Free energy of the spin-½ XYZ model on the triangular lattice at T = 12

The infinite triangular lattice has a site at each integer (x,y). Bonds join sites that differ by (1,0), (0,1) or (1,−1). Each site has Pauli matrices X, Y, Z, and H is the sum of XᵢXⱼ + 2 YᵢYⱼ + 4 ZᵢZⱼ over bonds. Bound f = −T ln tr e^(−H/T) per site.

Bounds are rounded outwards (lower ones down, upper ones up). Gaps and their scale Δ come from the printed numbers, and Δ is rounded up.

Cover the lattice with copies of a tile of N sites. The product of their Gibbs states gives Nf ≤ −T ln tr e^(−H_tile/T) + ⟨cut bonds⟩ (Gibbs–Bogoliubov). For a lower bound, put bonds related by H's symmetries in one class, and divide each coupling in the tile by the share of its class that the tiles keep. H is then the mean of that tiling's symmetric images, and as f is concave in H, Nf is at least the scaled tile's free energy.

The tile 1 = (0,−1), 2 = (0,0), repeated by (1,0) and (0,2), has these levels.
even number of ↓: on ↑↑, ↓↓, [4, −1; −1, 4] gives 3, 5
odd number of ↓: on ↑↓, ↓↑, [−4, 3; 3, −4] gives −7, −1
The trace is e^(7/12) + e^(1/12) + e^(−1/4) + e^(−5/12) ≈ 4.3169, and the cut bonds average zero, so f ≤ −8.7752. Scaling 1–2 by 6 makes the trace e^(7/2) + e^(1/2) + e^(−3/2) + e^(−5/2) ≈ 35.069, so f ≥ −21.3440.

The tile 1 = (0,0), 2 = (1,0), 3 = (0,1), repeated by (3,0) and (1,1), has these levels.
even number of ↓: on ↑↑↑, ↑↓↓, ↓↑↓, ↓↓↑, [12, −1, −1, −1; −1, −4, 3, 3; −1, 3, −4, 3; −1, 3, 3, −4] gives −7 (×2), 7 − 2√7, 7 + 2√7
odd number of ↓: on ↑↑↓, ↑↓↑, ↓↑↑, ↓↓↓, [−4, 3, 3, −1; 3, −4, 3, −1; 3, 3, −4, −1; −1, −1, −1, 12] gives −7 (×2), 7 − 2√7, 7 + 2√7
The trace is 4e^(7/12) + 2e^(−0.1424) + 2e^(−1.0243) ≈ 9.6207, so f ≤ −9.0556. Scaling 1–2, 1–3, 2–3 by 3 makes the trace 4e^(7/4) + 2e^(−0.427) + 2e^(−3.07) ≈ 24.416, so f ≥ −12.7810.

The tile 1 = (0,−1), 2 = (1,−1), 3 = (−1,0), 4 = (0,0), repeated by (2,0) and (0,2), has these levels.
even number of ↓: the characteristic polynomial has the factor E³ − 7E² − 329E + 1055, and the levels are −16.618, 4 − √257, −7 (×2), −1, 3.093, 4 + √257, 20.525
odd number of ↓: −7 (×2), 2 − √73, 1 − 2√5, 3, 5, 1 + 2√5, 2 + √73
With them unrounded, the trace is e^(1.38) + e^(1.00) + 4e^(7/12) + e^(0.55) + e^(0.29) + … ≈ 21.66433, so f ≤ −9.2270. Scaling 1–2, 1–3, 1–4, 2–4, 3–4 by 12/5 makes the trace e^(3.32) + e^(2.41) + 4e^(7/5) + e^(1.31) + e^(0.69) + … ≈ 63.945, so f ≥ −12.4741.

These are the bounds from the most compact tiles found, with times that leave out that search.
N | bonds kept | f ≥ | f ≤ | time
2 | 1 of 6 | −21.3440 | −8.7752 | <0.01 s
3 | 3 of 9 | −12.7810 | −9.0556 | <0.01 s
4 | 5 of 12 | −12.4741 | −9.2270 | <0.01 s
5 | 7 of 15 | −11.9968 | −9.3200 | <0.01 s
6 | 9 of 18 | −11.8186 | −9.3838 | 0.01 s
7 | 12 of 21 | −11.4513 | −9.5115 | 0.02 s
8 | 14 of 24 | −11.3658 | −9.5308 | 0.03 s
9 | 16 of 27 | −11.3093 | −9.5460 | 0.1 s
10 | 19 of 30 | −11.1679 | −9.6202 | 0.4 s

Now order the sites by y, then x. Give each a shield, a few earlier sites, and let h be its bonds to earlier sites. By strong subadditivity, f is at least the mean over sites of ⟨h⟩ − T[S(site and shield) − S(shield)]. Each term alone is at least −T ln λmax(R), where R is e^(−h/T) traced over the site.
(0,0) has the earlier neighbours (−1,0), (1,−1), (0,−1), and R has eigenvalues 2.158 (×4), 2.416 (×2), 3.274 (×2). Its shield then grows by (2,−1), (3,−1), (−2,0).
So −12 ln(3.274) gives f ≥ −14.24. The Markov entropy decomposition instead minimizes that mean over density matrices that agree wherever their images under H's symmetries overlap, with shields grown to k sites. Its gap to the best tiling's f ≤ −9.6202 is given relative to Δ = 1.97, the most that the best lower bound lets f lie below −T ln 2.
k | unknown averages | f ≥ | gap/Δ | time
3 | 18 | −10.6931 | 54% | 0.07 s
4 | 102 | −10.3650 | 38% | 0.3 s
5 | 468 | −10.3268 | 36% | 3 s
6 | 1584 | −10.2850 | 34% | 96 s

These are some uncertified averages in the density matrices that attain those bounds, with a dash where none of them holds the sites.
average | k = 3 | k = 4 | k = 6
⟨XX⟩ on (0,0), (1,0) | −0.089 | −0.090 | −0.093
⟨YY⟩ on (0,0), (1,0) | −0.129 | −0.122 | −0.127
⟨ZZ⟩ on (0,0), (1,0) | −0.243 | −0.214 | −0.199
⟨ZZ⟩ on (0,0), (2,−1) | 0.770 | 0.250 | 0.107
⟨ZZ⟩ on (−1,0), (2,−1) | – | −0.315 | −0.086
⟨ZZ⟩ on (0,−1), (2,−1) | – | −0.333 | 0.020

For comparison, the high-temperature series −T ln 2 − (63/2)T⁻¹ + 122T⁻² − (875/4)T⁻³ is no bound. It is set beside the bounds on f here.
T | k = 4 ≥ | tiles ≤ | series
48 | −33.888 | −33.662 | −33.876
24 | −17.797 | −17.370 | −17.752
12 | −10.365 | −9.620 | −10.222
6 | −7.375 | −6.253 | −7.033
3 | −6.491 | −5.041 | −7.126